Bose–Hubbard model on the triangular tube at filling 1/4

Each site of the infinite triangular tube (three legs, joined by a triangle of rungs at every step) holds any number of bosons, n = b†b. A site has 2 leg bonds and 2 rung bonds.
H = −Σ_leg K_ij − Σ_rung K_ij + Σ u_i, with K_ij = b_i†b_j + h.c. and u = 5n(n − 1).
Bound e, the lowest energy per site at mean density ⟨n⟩ = 1/4.

Bounds and percentage ranges are rounded outwards (lower ends down, upper ends up). Gaps and other percentages come from the printed numbers.

Anderson's bound writes H as a sum of overlapping cluster Hamiltonians h, each at least its lowest level. A chemical potential handles the density: replacing u by v = u + 4n shifts e by 1. Each h conserves N = Σ n, so small N can be diagonalized (levels at or near the minimum are rounded down, to certified floors). For the tail of large N, h is bounded by a sum of one-site floors, since ±K_ij ≤ n_i + n_j.
A leg bond has h = −K₁₂ + ¼(v₁ + v₂). On |1, 1⟩, |2, 0⟩ (symmetrized) it is [2, −2; −2, 9/2]. For N = 0…2 the lowest levels are 0, −0.0001, 0.892. For whole n the floor is 1.25n² − 1.25n ≥ 0 on each end, so h ≥ 0 for all N.
A rung bond has the same h as a leg bond.
So e ≥ −1 − 0.0001 − 0.0001 ≥ −1.001.

For the star of bonds around a site, let h be 0.5u + 1.68n at the centre, plus the mean of 0.25u + 0.66n − K over its 2 leg neighbours, plus the mean of 0.25u + 0.66n − K over its 2 rung neighbours. For N = 0…5 the lowest levels are 0, −0.2015, −0.2016, −0.031, 0.329, 1.008. For whole n the floor is 2.5n² − 2.82n ≥ n − 1.32 on the centre, 0.625n² − 0.795n ≥ n − 1.17 on each of 2 tips and 0.625n² − 0.795n ≥ n − 1.17 on each of 2 tips, so h ≥ N − 6, which is at least 0 from N = 6 on. The stars add up to H with u replaced by u + 3n, so e ≥ −0.75 − 0.2016 ≥ −0.952.

Trial states bound e from above. The best Gutzwiller product of one-site states that was found has probabilities P(0), P(1), … ≈ 0.757, 0.237, 0.006, <0.001, … with |⟨b⟩| = 0.48. From its unrounded amplitudes, on-site energy 0.0663 and hopping −0.9206 give e ≤ −0.854. Products of clusters of 2 sites, holding 1/2 of the leg bonds, give −0.858. Matrix-product states of bond dimension 2, 4, 8 and 12 give −0.883, −0.888, −0.890 and −0.890.

In the table, a cluster's bonds first have equal weights within a class, each with its share of its ends. Then each u, n and bond gets its own weight. The chemical potential is optimized for every entry. Sectors up to the listed N (lower for a row's smaller clusters) are certified one by one, on symmetric states, which hold the lowest level by Perron–Frobenius. A double star is a bond and every bond that touches it. A star's rim is the bonds among its tips. 'With all neighbours' adds every adjacent site, and all bonds among them. A ball of radius 2 has the sites within two steps of one, and their bonds. An asterisk means that the tail's floor is reached, so a higher N could do better. Gaps from the reweighted bounds to −0.890 are relative to T = 0.935, the size of the hopping energy in the matrix-product state.
clusters | sites | N ≤ | states in the largest sector | e ≥ (equal) | e ≥ (reweighted) | gap | seconds
bonds | 2, 2 | 24 | 13 | −1.001 | −1.001 | 12% | 0.1
triangles + leg bonds | 3, 2 | 4 | 4 | −1.001 | −1.001 | 12% | 0.04
4-rings | 4 | 5 | 14 | −1.001 | −1.001 | 12% | 0.03
stars | 5 | 6 | 80 | −0.957 | −0.952 | 6.6% | 0.09
stars with their rims | 5 | 6 | 80 | −0.955 | −0.952 | 6.6% | 0.1
sections 2 sites long | 6 | 7 | 76 | −0.935 | −0.935 | 4.8% | 0.04
double stars | 8, 7 | 10 | 3806 | −0.935 | −0.929 | 4.2% | 2
bonds with all neighbours | 8, 7 | 10 | 5156 | −0.931 | −0.928 | 4.1% | 2
triangles with all neighbours | 9 | 11 | 6624 | −0.918 | −0.916 | 2.8% | 1
balls of radius 2 | 11 | 13 | 291148 | −0.912 | −0.909* | 2.0% | 100
sections 4 sites long | 12 | 12 | 114533 | −0.913* | −0.912* | 2.4% | 20

For the balls of radius 2, leaving the weights of n, of u or of the bonds unoptimized gives −0.912, −0.911 or −0.912. With all weights free, also making equivalent sites agree on every P(n) up to n = 4 adds nothing visible. Thus −0.909 ≤ e ≤ −0.890, and the Gutzwiller bound is too high by 3.8% to 5.9% of T.

With the hopping scaled by s, using reweighted triangles with all neighbours:
s | e ≥ | Gutzwiller e ≤ | its largest |⟨b⟩|
1/4 | −0.219 | −0.196 | 0.45
1/2 | −0.447 | −0.406 | 0.46
3/4 | −0.679 | −0.626 | 0.47
5/4 | −1.155 | −1.086 | 0.48
3/2 | −1.397 | −1.322 | 0.49
2 | −1.884 | −1.801 | 0.49
As e is concave in s, the true hopping energy at s = 1 is at least (−1.884 + 0.89)/1 = −0.994 and at most (−0.89 + 0.219)/0.75 < −0.894.